Solvable potentials from below for a cosh-type well on the line

(a) A particle on the line has H = −d²/dx² + V with V = (1/2) cosh⁴x − 6 sech⁴x (ħ²/2m = 1). E₀ < E₁ < … are its levels among even states. Bound the first levels from below, each by its own solvable potential, and enclose the spacing E₁ − E₀.
(b) As in (a), with V = cosh⁴x − 6 sech⁴x.

Bounds are rounded outwards (lower ones down, upper ones up). Percentages and bounds on E₁ − E₀ come from the rounded numbers as printed.

(a) Put y = sech²x ∈ (0, 1], so that y′ = −2y tanh x, tanh²x = 1 − y and V = 1/(2y²) − 6y².

By the min–max principle, V ≥ V₀ + C everywhere puts each level at least C above the matching level of V₀. The best V₀ can differ for each n.

Level n = 0. The Pöschl–Teller potential V₀ = −7326y/625 has levels eₙ = −(74/25 − 2n)² for n < 37/25, and a continuum from 0. Since
  y²(V − V₀ − 7777/1250) = 1/2 − 7777y²/1250 + 7326y³/625 − 6y⁴ = (1 − y)[6y(y − 3/5)² + (6889/5000)(y − 50/83)² + 503y²/5000] ≥ 0
min–max gives E₀ ≥ −5476/625 + 7777/1250 = −127/50.

Level n = 1. The Pöschl–Teller potential V₀ = −20y has levels eₙ = −(4 − 2n)² for n < 2, and a continuum from 0. Since
  y²(V − V₀ − 81/8) = 1/2 − 81y²/8 + 20y³ − 6y⁴ = (y − 5/12)²[y(15 − 6y) + 51/32] + (175/96)(y − 7/20)² ≥ 0
min–max gives E₁ ≥ −4 + 81/8 = 49/8.

Level n = 2. The Pöschl–Teller potential V₀ = −42y has levels eₙ = −(6 − 2n)² for n < 3, and a continuum from 0. Since
  y²(V − V₀ − 17) = 1/2 − 17y² + 42y³ − 6y⁴ = y(y − 1/3)²(38 − 6y) + 9(y − 19/81)² + 7/1458 ≥ 0
min–max gives E₂ ≥ −4 + 17 = 13.

Upper bounds. The eigenvalues of H on any two-dimensional subspace, its Ritz values, lie above E₀ and E₁ in turn. Take φ = (sech x)^(7/2) and the orthogonal χ = (y − 7/8)φ. Matrix elements are taken as (g, Hh) = ∫(g′h′ + Vgh). Averaging over the normalized φ², ⟨yⁿ⁺¹⟩/⟨yⁿ⟩ = (2n + 7)/(2(n + 4)), so ⟨1/y²⟩ = 8/5, ⟨1/y⟩ = 6/5, ⟨y⟩ = 7/8, ⟨y²⟩ = 63/80, ⟨y³⟩ = 231/320 and ⟨y⁴⟩ = 429/640. Then
  (φ, Hφ) = ⟨1/(2y²) + 49/4 − 49y/4 − 6y²⟩ = 4/5 + 49/4 − 343/32 − 189/40 = −383/160
  (φ, Hχ) = ⟨−7/(16y²) + 1/(2y) − 343/32 + 959y/32 − 14y² − 6y³⟩ = −7/10 + 3/5 − 343/32 + 6713/256 − 441/40 − 693/160 = 61/1280
  (χ, Hχ) = ⟨49/(128y²) − 7/(8y) + 2529/256 − 11025y/256 + 1899y²/32 − 79y³/4 − 6y⁴⟩ = 49/80 − 21/20 + 2529/256 − 77175/2048 + 119637/2560 − 18249/1280 − 1287/320 = 2177/10240
  ‖χ‖² = ⟨49/64 − 7y/4 + y²⟩ = 49/64 − 49/32 + 63/80 = 7/320
The Ritz values solve (E + 383/160)(E − 311/32) = 3721/35840, so E₀ ≤ 293/80 − √((969/160)² + 3721/35840) < −2.40 and E₁ ≤ 293/80 + √((969/160)² + 3721/35840) < 9.73.

So −2.54 ≤ E₀ ≤ −2.40 and 6.12 ≤ E₁ ≤ 9.73, which gives 8.52 ≤ E₁ − E₀ ≤ 12.27. Numerically (not certified) the levels are −2.427, 8.576 and 22.133, so the lower bounds −2.54, 6.12 and 13.00 miss by 1.0%, 22% and 83% of the first spacing.

(b) Put y = sech²x ∈ (0, 1], so that y′ = −2y tanh x, tanh²x = 1 − y and V = 1/y² − 6y².

Level n = 0. The Pöschl–Teller potential V₀ = −8586y/625 has levels eₙ = −(81/25 − 2n)² for n < 81/50, and a continuum from 0. Since
  y²(V − V₀ − 1088/125) = 1 − 1088y²/125 + 8586y³/625 − 6y⁴ = (y − 3/4)²[(1 − y)(789/625 + 6y) + 103/200] + 17/80000 + 3y/2500 ≥ 0
min–max gives E₀ ≥ −6561/625 + 1088/125 = −1121/625.

Level n = 1. The Pöschl–Teller potential V₀ = −20y has levels eₙ = −(4 − 2n)² for n < 2, and a continuum from 0. Since
  y²(V − V₀ − 99/8) = 1 − 99y²/8 + 20y³ − 6y⁴ = (y − 1/2)²[y(14 − 6y) + 2] + (9/8)(y − 2/3)² ≥ 0
min–max gives E₁ ≥ −4 + 99/8 = 67/8.

Level n = 2. The Pöschl–Teller potential V₀ = −42y has levels eₙ = −(6 − 2n)² for n < 3, and a continuum from 0. Since
  y²(V − V₀ − 351/16) = 1 − 351y²/16 + 42y³ − 6y⁴ = (y − 3/8)²[y(75/2 − 6y) + 225/32] + 23/2048 ≥ 0
min–max gives E₂ ≥ −4 + 351/16 = 287/16.

Upper bounds. Take φ = sech⁴x and the orthogonal χ = (y − 8/9)φ. Averaging over the normalized φ², ⟨yⁿ⁺¹⟩/⟨yⁿ⟩ = 2(n + 4)/(2n + 9), so ⟨1/y²⟩ = 35/24, ⟨1/y⟩ = 7/6, ⟨y⟩ = 8/9, ⟨y²⟩ = 80/99, ⟨y³⟩ = 320/429 and ⟨y⁴⟩ = 896/1287. Then
  (φ, Hφ) = ⟨1/y² + 16 − 16y − 6y²⟩ = 35/24 + 16 − 128/9 − 160/33 = −1277/792
  (φ, Hχ) = ⟨−8/(9y²) + 1/y − 128/9 + 344y/9 − 56y²/3 − 6y³⟩ = −35/27 + 7/6 − 128/9 + 2752/81 − 4480/297 − 640/143 = 1477/23166
  (χ, Hχ) = ⟨64/(81y²) − 16/(9y) + 1105/81 − 4480y/81 + 1996y²/27 − 76y³/3 − 6y⁴⟩ = 280/243 − 56/27 + 1105/81 − 35840/729 + 159680/2673 − 24320/1287 − 1792/429 = 23063/104247
  ‖χ‖² = ⟨64/81 − 16y/9 + y²⟩ = 64/81 − 128/81 + 80/99 = 16/891
The Ritz values solve (E + 1277/792)(E − 23063/1872) = 2181529/9637056, so E₀ ≤ 24499/4576 − √((286895/41184)² + 2181529/9637056) < −1.62 and E₁ ≤ 24499/4576 + √((286895/41184)² + 2181529/9637056) < 12.34.

So −1.80 ≤ E₀ ≤ −1.62 and 8.37 ≤ E₁ ≤ 12.34, which gives 9.99 ≤ E₁ − E₀ ≤ 14.14. Numerically (not certified) the levels are −1.656, 11.298 and 27.441, so the lower bounds −1.80, 8.37 and 17.93 miss by 1.1%, 23% and 73% of the first spacing.